Rotating before bounding: the Majorana–Hubbard model on a graph of eight sites and eight bonds

The γᵢ are Hermitian, with γᵢγⱼ + γⱼγᵢ = 2δᵢⱼ, and act on 16 states, of both fermion parities. A string is a Hermitian product such as iγ₁γ₂, and squares to 1. Enclose the lowest eigenvalue E₀ of
  (a) H = iγ₁γ₂ + 3iγ₂γ₃ + iγ₂γ₄ + iγ₃γ₅ + iγ₄γ₆ + 3iγ₄γ₇ + iγ₅γ₈ + iγ₇γ₈ + 2γ₄γ₆γ₇γ₈
  (b) H = 3iγ₁γ₂ + 3iγ₂γ₃ + 3iγ₂γ₄ + 3iγ₃γ₅ + 3iγ₄γ₆ + 3iγ₄γ₇ + 3iγ₅γ₈ + 3iγ₇γ₈ + 2γ₁γ₂γ₃γ₅

Bounds, including intermediate ones, are rounded outwards (lower ones down, upper ones up). Percentages come from the rounded numbers as printed.

(a) A sum Σ aP of mutually anticommuting strings squares to Σ a², so it is at least −√(Σ a²). Splitting the terms into such groups,
  3iγ₂γ₃ + iγ₃γ₅ ≥ −√(9 + 1) = −√10
  iγ₂γ₄ + iγ₄γ₆ + 3iγ₄γ₇ ≥ −√(1 + 1 + 9) = −√11
  iγ₅γ₈ + 2γ₄γ₆γ₇γ₈ ≥ −√(1 + 4) = −√5
  iγ₁γ₂ + iγ₇γ₈ ≥ −2 (term by term)
and E₀ ≥ −2 − √5 − √10 − √11 ≥ −10.7150.

A unitary U = exp(iθG/2) keeps the spectrum but changes this bound, so G and θ can be chosen to improve it. A string P that anticommutes with G becomes U†PU = cP + i·sPG, where c = cos θ and s = sin θ. G = iγ₂γ₅ with c = 0.96, s = −0.28 sends
  iγ₁γ₂ → (24i/25)γ₁γ₂ + (7i/25)γ₁γ₅, 3iγ₂γ₃ → (72i/25)γ₂γ₃ − (21i/25)γ₃γ₅, iγ₂γ₄ → (24i/25)γ₂γ₄ − (7i/25)γ₄γ₅, iγ₃γ₅ → (24i/25)γ₃γ₅ + (7i/25)γ₂γ₃, iγ₅γ₈ → (24i/25)γ₅γ₈ − (7i/25)γ₂γ₈
and gives H′ = (24i/25)γ₁γ₂ + (7i/25)γ₁γ₅ + (79i/25)γ₂γ₃ + (3i/25)γ₃γ₅ + (24i/25)γ₂γ₄ − (7i/25)γ₄γ₅ + iγ₄γ₆ + 3iγ₄γ₇ + (24i/25)γ₅γ₈ − (7i/25)γ₂γ₈ + iγ₇γ₈ + 2γ₄γ₆γ₇γ₈.
G = iγ₄γ₈ with c = 0.96, s = −0.28 sends
  (24i/25)γ₂γ₄ → (576i/625)γ₂γ₄ + (168i/625)γ₂γ₈, −(7i/25)γ₄γ₅ → −(168i/625)γ₄γ₅ + (49i/625)γ₅γ₈, iγ₄γ₆ → (24i/25)γ₄γ₆ − (7i/25)γ₆γ₈, 3iγ₄γ₇ → (72i/25)γ₄γ₇ − (21i/25)γ₇γ₈, (24i/25)γ₅γ₈ → (576i/625)γ₅γ₈ + (168i/625)γ₄γ₅, −(7i/25)γ₂γ₈ → −(168i/625)γ₂γ₈ + (49i/625)γ₂γ₄, iγ₇γ₈ → (24i/25)γ₇γ₈ + (7i/25)γ₄γ₇
and gives H″ = (24i/25)γ₁γ₂ + (7i/25)γ₁γ₅ + (79i/25)γ₂γ₃ + (3i/25)γ₃γ₅ + iγ₂γ₄ + iγ₅γ₈ + (24i/25)γ₄γ₆ − (7i/25)γ₆γ₈ + (79i/25)γ₄γ₇ + (3i/25)γ₇γ₈ + 2γ₄γ₆γ₇γ₈.

Grouping again,
  (24i/25)γ₁γ₂ + (79i/25)γ₂γ₃ ≥ −3.303
  iγ₂γ₄ + (24i/25)γ₄γ₆ + (79i/25)γ₄γ₇ ≥ −3.451
  (7i/25)γ₁γ₅ + (3i/25)γ₃γ₅ ≥ −0.305
  iγ₅γ₈ + 2γ₄γ₆γ₇γ₈ ≥ −2.237
  −(7i/25)γ₆γ₈ + (3i/25)γ₇γ₈ ≥ −0.305
so E₀ ≥ −9.601.

For an upper bound, use the original H and start from the uniform mixture with iγ₂γ₃ = iγ₄γ₇ = −1, iγ₆γ₈ = 1. Apply U in turn for
  G = iγ₆γ₇, c₁ = 4/5, s₁ = −3/5
  G = γ₄γ₅γ₆γ₇, c₂ = 12/13, s₂ = 5/13
  G = iγ₁γ₃, c₃ = 24/25, s₃ = 7/25
  G = iγ₂γ₅, c₄ = 24/25, s₄ = −7/25
Only products of the fixed strings have nonzero means in the starting state, so ⟨iγ₁γ₂⟩ = −s₃c₄ = −168/625, ⟨iγ₂γ₃⟩ = −c₃c₄ = −576/625, ⟨iγ₂γ₄⟩ = 0, ⟨iγ₃γ₅⟩ = c₃s₄ = −168/625, ⟨iγ₄γ₆⟩ = s₁ = −3/5, ⟨iγ₄γ₇⟩ = −c₁ = −4/5, ⟨iγ₅γ₈⟩ = −s₂c₄ = −24/65, ⟨iγ₇γ₈⟩ = s₁c₂ = −36/65, ⟨γ₄γ₆γ₇γ₈⟩ = −c₂ = −12/13. This gives ⟨H⟩ = −168/625 + 3·(−576/625) − 168/625 − 3/5 + 3·(−4/5) − 24/65 − 36/65 + 2·(−12/13) ≤ −9.0716.

Hence −9.601 ≤ E₀ ≤ −9.0716, a gap of 5.8% of the trial energy's depth below the spectrum's mean (at 0). Numerically (uncertified) E₀ ≈ −9.4557, so the upper bound has 73% of the slack.

(b) Grouping the terms,
  3iγ₂γ₃ + 3iγ₃γ₅ ≥ −√(9 + 9) = −3√2
  3iγ₂γ₄ + 3iγ₄γ₆ + 3iγ₄γ₇ ≥ −√(9 + 9 + 9) = −3√3
  3iγ₅γ₈ + 3iγ₇γ₈ ≥ −√(9 + 9) = −3√2
  3iγ₁γ₂ + 2γ₁γ₂γ₃γ₅ ≥ −5 (term by term)
and E₀ ≥ −5 − 6√2 − 3√3 ≥ −18.6815.

G = iγ₅γ₇ with c = 0.6, s = −0.8 sends
  3iγ₃γ₅ → (9i/5)γ₃γ₅ + (12i/5)γ₃γ₇, 3iγ₄γ₇ → (9i/5)γ₄γ₇ − (12i/5)γ₄γ₅, 3iγ₅γ₈ → (9i/5)γ₅γ₈ + (12i/5)γ₇γ₈, 3iγ₇γ₈ → (9i/5)γ₇γ₈ − (12i/5)γ₅γ₈, 2γ₁γ₂γ₃γ₅ → 1.2γ₁γ₂γ₃γ₅ + 1.6γ₁γ₂γ₃γ₇
and gives H′ = 3iγ₁γ₂ + 3iγ₂γ₃ + 3iγ₂γ₄ + (9i/5)γ₃γ₅ + (12i/5)γ₃γ₇ + 3iγ₄γ₆ + (9i/5)γ₄γ₇ − (12i/5)γ₄γ₅ − (3i/5)γ₅γ₈ + (21i/5)γ₇γ₈ + 1.2γ₁γ₂γ₃γ₅ + 1.6γ₁γ₂γ₃γ₇.
G = iγ₃γ₄ with c = 0.6, s = −0.8 sends
  3iγ₂γ₃ → (9i/5)γ₂γ₃ + (12i/5)γ₂γ₄, 3iγ₂γ₄ → (9i/5)γ₂γ₄ − (12i/5)γ₂γ₃, (9i/5)γ₃γ₅ → (27i/25)γ₃γ₅ + (36i/25)γ₄γ₅, (12i/5)γ₃γ₇ → (36i/25)γ₃γ₇ + (48i/25)γ₄γ₇, 3iγ₄γ₆ → (9i/5)γ₄γ₆ − (12i/5)γ₃γ₆, (9i/5)γ₄γ₇ → (27i/25)γ₄γ₇ − (36i/25)γ₃γ₇, −(12i/5)γ₄γ₅ → −(36i/25)γ₄γ₅ + (48i/25)γ₃γ₅, 1.2γ₁γ₂γ₃γ₅ → 0.72γ₁γ₂γ₃γ₅ + 0.96γ₁γ₂γ₄γ₅, 1.6γ₁γ₂γ₃γ₇ → 0.96γ₁γ₂γ₃γ₇ + 1.28γ₁γ₂γ₄γ₇
and gives H″ = 3iγ₁γ₂ − (3i/5)γ₂γ₃ + (21i/5)γ₂γ₄ + 3iγ₃γ₅ + 3iγ₄γ₇ + (9i/5)γ₄γ₆ − (12i/5)γ₃γ₆ − (3i/5)γ₅γ₈ + (21i/5)γ₇γ₈ + 0.72γ₁γ₂γ₃γ₅ + 0.96γ₁γ₂γ₄γ₅ + 0.96γ₁γ₂γ₃γ₇ + 1.28γ₁γ₂γ₄γ₇.

Grouping again,
  3iγ₁γ₂ − (3i/5)γ₂γ₃ + (21i/5)γ₂γ₄ ≥ −5.197
  3iγ₃γ₅ − (12i/5)γ₃γ₆ ≥ −3.842
  0.72γ₁γ₂γ₃γ₅ − (3i/5)γ₅γ₈ ≥ −0.938
  0.96γ₁γ₂γ₄γ₅ + (9i/5)γ₄γ₆ + 1.28γ₁γ₂γ₄γ₇ ≥ −2.409
  0.96γ₁γ₂γ₃γ₇ + 3iγ₄γ₇ + (21i/5)γ₇γ₈ ≥ −5.25
so E₀ ≥ −17.636.

For an upper bound, use the original H and start from the state with iγ₁γ₂ = iγ₃γ₅ = iγ₄γ₆ = iγ₇γ₈ = −1. Apply U in turn for
  G = iγ₁γ₃, c₁ = 15/17, s₁ = −8/17
  G = iγ₄γ₈, c₂ = 15/17, s₂ = 8/17
  G = γ₁γ₂γ₃γ₈, c₃ = 12/13, s₃ = −5/13
  G = iγ₁γ₄, c₄ = 24/25, s₄ = −7/25
Then ⟨iγ₁γ₂⟩ = −c₁c₄ = −72/85, ⟨iγ₂γ₃⟩ = s₁ = −8/17, ⟨iγ₂γ₄⟩ = c₁s₄ = −21/85, ⟨iγ₃γ₅⟩ = −c₁c₃ = −180/221, ⟨iγ₄γ₆⟩ = −c₂c₄ − s₁s₂s₃s₄ = −15464/18785, ⟨iγ₄γ₇⟩ = −s₂c₄ + s₁c₂s₃s₄ = −46632/93925, ⟨iγ₅γ₈⟩ = s₃ = −5/13, ⟨iγ₇γ₈⟩ = −c₂c₃ = −180/221, ⟨γ₁γ₂γ₃γ₅⟩ = −c₃c₄ = −288/325. This gives ⟨H⟩ = 3·(−72/85) + 3·(−8/17) + 3·(−21/85) + 3·(−180/221) + 3·(−15464/18785) + 3·(−46632/93925) + 3·(−5/13) + 3·(−180/221) + 2·(−288/325) ≤ −16.4662.

Hence −17.636 ≤ E₀ ≤ −16.4662, a gap of 7.1% of the trial energy's depth below the spectrum's mean (at 0). Numerically E₀ ≈ −16.5443, so the lower bound has 93% of the slack.